Density-matrix bounds for PBr₂ as the P–Br1 bond stretches, (7e, 6o)

The model geometry is C2v, with these bond lengths in Å: each P–Br 2.21. Angle: Br1–P–Br2 104°. From there P–Br1 is set to r = 1.9, 2.21, 2.7, 3.2, 3.8 and 4.4 Å, the pieces moving rigidly. At each point H is the Coulomb Hamiltonian of 7 electrons in the 6 natural orbitals of a ²A″ CASSCF/cc-pVDZ solution, with 39 inner orbitals (28 a′, 11 a″) kept full. This finite model is defined by its integrals in double precision, and its lower bounds say nothing about the continuum.

Orbitals at 2.21 Å (Cs labels; main atomic weights):
1 (a′): σ(P–Br); P 3s 67%, Br 4p 26%
2 (a′): σ(P–Br); Br 4p 68%, P 3p 30%
3 (a′): nonbonding; P 3p 46%, Br 4p 38%
4 (a″): P 3pπ
5 (a′): σ*(P–Br); P 3p 63%, Br 4p 30%
6 (a′): σ*(P–Br); P 3p 47%, Br 4p 36%

E(r) is H's lowest doublet eigenvalue, in millihartree (mEh) from −5485.533 hartree. The correlation energy will mean its depth below Φ, the high-spin determinant of these orbitals with most weight in that state. How do the lower bounds hold up along this path, and what do they prove about its shape?

Energy bounds are rounded outwards (lower ones down, upper ones up). The gaps and percentages that follow come from the printed numbers.

⟨H⟩ is linear in the one- and two-electron density matrices (the moments), so its minimum under conditions that every state obeys is a lower bound, here certified in interval arithmetic. The minimizing moments are called the optimum. With annihilators a, occupations n = a†a and their total N, ⟨B†B⟩ ≥ 0 for any linear combination B of monomials aa (D), a†a† (Q) or a†a (G). For aaa (T1) or a†aa (T2), the three-electron terms cancel in ⟨B†B + BB†⟩ ≥ 0. With S_z = S = 1/2, the sum rules are ⟨X(N↑ − 4)⟩ = ⟨X(N↓ − 3)⟩ = ⟨XS₊⟩ = 0 for X = 1 or a†a.

Full CI gives the trial state Ψ (²A″), which is numerically exact, so the gaps below are the lower bounds' own slack.
r | natural occupations | weight of Φ | correlation energy | E ≤
1.9 Å | 2.00 1.99 1.96 1.00 0.03 0.02 | 0.97 | 27.5 | 20.366
2.21 Å | 1.99 1.98 1.97 1.00 0.03 0.03 | 0.96 | 31.9 | −32.324
2.7 Å | 1.99 1.97 1.89 1.00 0.11 0.04 | 0.92 | 47.0 | −13.739
3.2 Å | 1.99 1.97 1.66 1.00 0.34 0.04 | 0.78 | 75.9 | 15.452
3.8 Å | 1.99 1.97 1.29 1.00 0.71 0.03 | 0.54 | 126 | 28.696
4.4 Å | 1.99 1.97 1.11 1.00 0.89 0.03 | 0.43 | 163 | 31.104
At 3.8 Å and 4.4 Å, Φ is a poor reference. It may lie well above the Hartree–Fock determinant, which would make the relative gaps there look smaller.

Lower bounds, with each gap as a share of the correlation energy:
r | DQ | DQG | DQG+T1 | DQG+T1+T2
1.9 Å | −3.8 (88%) | 18.18 (7.9%) | 20.028 (1.2%) | 20.360 (0.022%)
2.21 Å | −71.7 (123%) | −35.63 (10%) | −33.423 (3.4%) | −32.340 (0.050%)
2.7 Å | −59.6 (98%) | −17.45 (7.9%) | −15.283 (3.3%) | −13.785 (0.098%)
3.2 Å | −25.3 (54%) | 11.14 (5.7%) | 13.602 (2.4%) | 15.382 (0.092%)
3.8 Å | −5.3 (27%) | 25.14 (2.8%) | 27.480 (0.97%) | 28.654 (0.033%)
4.4 Å | −2.2 (20%) | 28.21 (1.8%) | 30.326 (0.48%) | 31.084 (0.012%)
mean seconds | 0.4 | 0.6 | 1 | 5.9

Next is the DQG optimum, uncertified. An eigenvalue is the least value of a condition's mean square over B with coefficients of norm 1 (– if above −10⁻⁵).
r | DQG gap | largest difference from Ψ's occupations | T1 eigenvalue | T2 eigenvalue | gap closed by T1
1.9 Å | 2.186 | 0.0041 | −0.0046 | −0.0076 | 85%
2.21 Å | 3.306 | 0.0047 | −0.0056 | −0.0078 | 67%
2.7 Å | 3.711 | 0.0072 | −0.0057 | −0.0080 | 58%
3.2 Å | 4.312 | 0.0068 | −0.0084 | −0.012 | 57%
3.8 Å | 3.556 | 0.019 | −0.0078 | −0.012 | 66%
4.4 Å | 2.894 | 0.018 | −0.0075 | −0.012 | 73%

At 2.21 Å, Ψ has the leading weights |222100⟩ 0.964, |211111⟩ 0.0096, |220102⟩ 0.0059 (digits are occupations of that point's natural orbitals, in order). The DQG optimum violates T1, for example on orbitals 3 [nonbonding] and 4 [P 3pπ]. For B = a₄↓a₄↑a₃↓ (braces are anticommutators), {B†, B} = n₃↓n₄↑n₄↓ + (1−n₃↓)(1−n₄↑)(1−n₄↓) = 1 − n₃↓ − n₄↑ − n₄↓ + n₃↓n₄↑ + n₃↓n₄↓ + n₄↑n₄↓ has the rounded mean 0.000 in Ψ, but −0.002 in that optimum. Alone, this inequality gives E ≥ −35.61, closing 0.6% of the gap.

That optimum also violates T2, for example on orbitals 4 [P 3pπ] and 5 [σ*(P–Br)]. For B = a†₅↑a₄↓a₄↑, {B†, B} = n₄↑n₄↓(1−n₅↑) + (1−n₄↑)(1−n₄↓)n₅↑ = n₅↑ + n₄↑n₄↓ − n₄↑n₅↑ − n₄↓n₅↑ has the rounded mean 0.0000 in Ψ, but −0.0013 in that optimum. Alone, this inequality gains next to nothing.

At 3.2 Å, where the DQG gap is largest in mEh, Ψ has the leading weights |222100⟩ 0.782, |220120⟩ 0.136, |221110⟩ 0.060. The DQG optimum violates T1, for example on orbitals 1 [σ(P–Br2)], 2 [mixed] and 6 [σ*(P–Br2)]. Take B₁ = a₂↓a₂↑a₁↓ and B₂ = a₆↓a₆↑a₁↓.
rounded mean of | Ψ | DQG
{B₁†, B₁} = n₁↓n₂↑n₂↓ + (1−n₁↓)(1−n₂↑)(1−n₂↓) = 1 − n₁↓ − n₂↑ − n₂↓ + n₁↓n₂↑ + n₁↓n₂↓ + n₂↑n₂↓ | 0.9795 | 0.9803
{B₂†, B₂} = n₁↓n₆↑n₆↓ + (1−n₁↓)(1−n₆↑)(1−n₆↓) | 0.0132 | 0.0111
{B₁†, B₂} = [n₁↓ + (1−n₁↓)]a†₂↑a†₂↓a₆↓a₆↑ = a†₂↑a†₂↓a₆↓a₆↑ | −0.1092 | −0.1169
In the last column the cross term's size exceeds the Cauchy–Schwarz limit √(0.9803×0.0111) = 0.1043. For B = B₁ + 7B₂, ⟨B†B + BB†⟩ = 0.9803 + 49×0.0111 − 14×0.1169 = −0.1124, against 0.0975 in Ψ. Alone, this 2×2 block gives E ≥ 11.33, closing 4.4% of the gap.

That optimum also violates T2, for example on orbitals 2 [mixed], 3 [σ(P–Br1)] and 5 [σ*(P–Br1)]. Take B₁ = n₂↑a₅↑, B₂ = n₂↓a₅↑ and B₃ = a†₂↓a₃↓a₂↑.
rounded mean of | Ψ | DQG
{B₁†, B₁} = n₂↑n₅↑ + n₂↑(1−n₅↑) = n₂↑ | 0.987 | 0.984
{B₂†, B₂} = n₂↓n₅↑ + n₂↓(1−n₅↑) | 0.987 | 0.983
{B₃†, B₃} = n₂↑(1−n₂↓)n₃↓ + (1−n₂↑)n₂↓(1−n₃↓) | 0.001 | 0.000
{B₁†, B₂} = n₂↑n₂↓n₅↑ + n₂↑n₂↓(1−n₅↑) = n₂↑n₂↓ | 0.986 | 0.983
{B₁†, B₃} = −a†₂↓a₃↓a₂↑a†₂↑a†₅↑a₂↑ = a†₂↓a†₅↑a₃↓a₂↑ | 0.000 | 0.006
{B₂†, B₃} = −a†₂↓a†₅↑a₂↓a†₂↓a₃↓a₂↑ = −a†₂↓a†₅↑a₃↓a₂↑ | 0.000 | −0.006
For B = B₁ − B₂ − B₃, the last column gives ⟨B†B + BB†⟩ = 0.984 + 0.983 + 0.000 − 2×0.983 − 2×0.006 − 2×0.006 = −0.023, against 0.003 in Ψ. Alone, this 3×3 block gives E ≥ 11.30, closing 3.7% of the gap.

At 4.4 Å, Ψ has the leading weights |222100⟩ 0.427, |220120⟩ 0.317, |221110⟩ 0.234. The DQG optimum violates T2, for example on orbitals 2 [on P], 3 [σ(P–Br1)], 5 [σ*(P–Br1)] and 6 [σ*(P–Br2)]. Take B₁ = a†₃↓a₆↓a₂↓ and B₂ = a†₅↑a₆↓a₂↑.
rounded mean of | Ψ | DQG
{B₁†, B₁} = n₂↓(1−n₃↓)n₆↓ + (1−n₂↓)n₃↓(1−n₆↓) = n₃↓ − n₂↓n₃↓ + n₂↓n₆↓ − n₃↓n₆↓ | 0.0047 | 0.0028
{B₂†, B₂} = n₂↑(1−n₅↑)n₆↓ + (1−n₂↑)n₅↑(1−n₆↓) | 0.0022 | 0.0014
{B₁†, B₂} = −[n₆↓ + (1−n₆↓)]a†₂↓a†₅↑a₃↓a₂↑ = −a†₂↓a†₅↑a₃↓a₂↑ | 0.0002 | 0.0053
In the last column the cross term's size exceeds the Cauchy–Schwarz limit √(0.0028×0.0014) = 0.0020. For B = B₁ − B₂, ⟨B†B + BB†⟩ = 0.0028 + 0.0014 − 2×0.0053 = −0.0064, against 0.0065 in Ψ. Alone, this 2×2 block, the better of two tried, gives E ≥ 28.27, closing 2.1% of the gap.

One point's lower bound and another's upper bound enclose E(4.4 Å) − E(2.21 Å), which the trial energies put at 63.428.
conditions | at least | at most | width over that
DQG | 28.21 − (−32.324) = 60.534 | 31.104 − (−35.63) = 66.734 | 9.8%
DQG+T1 | 30.326 − (−32.324) = 62.65 | 31.104 − (−33.423) = 64.527 | 3.0%
DQG+T1+T2 | 31.084 − (−32.324) = 63.408 | 31.104 − (−32.340) = 63.444 | 0.057%
DQG proves that 2.21 Å is the lowest of these points in this orbital space, whereas DQ cannot rule out 2.7 Å.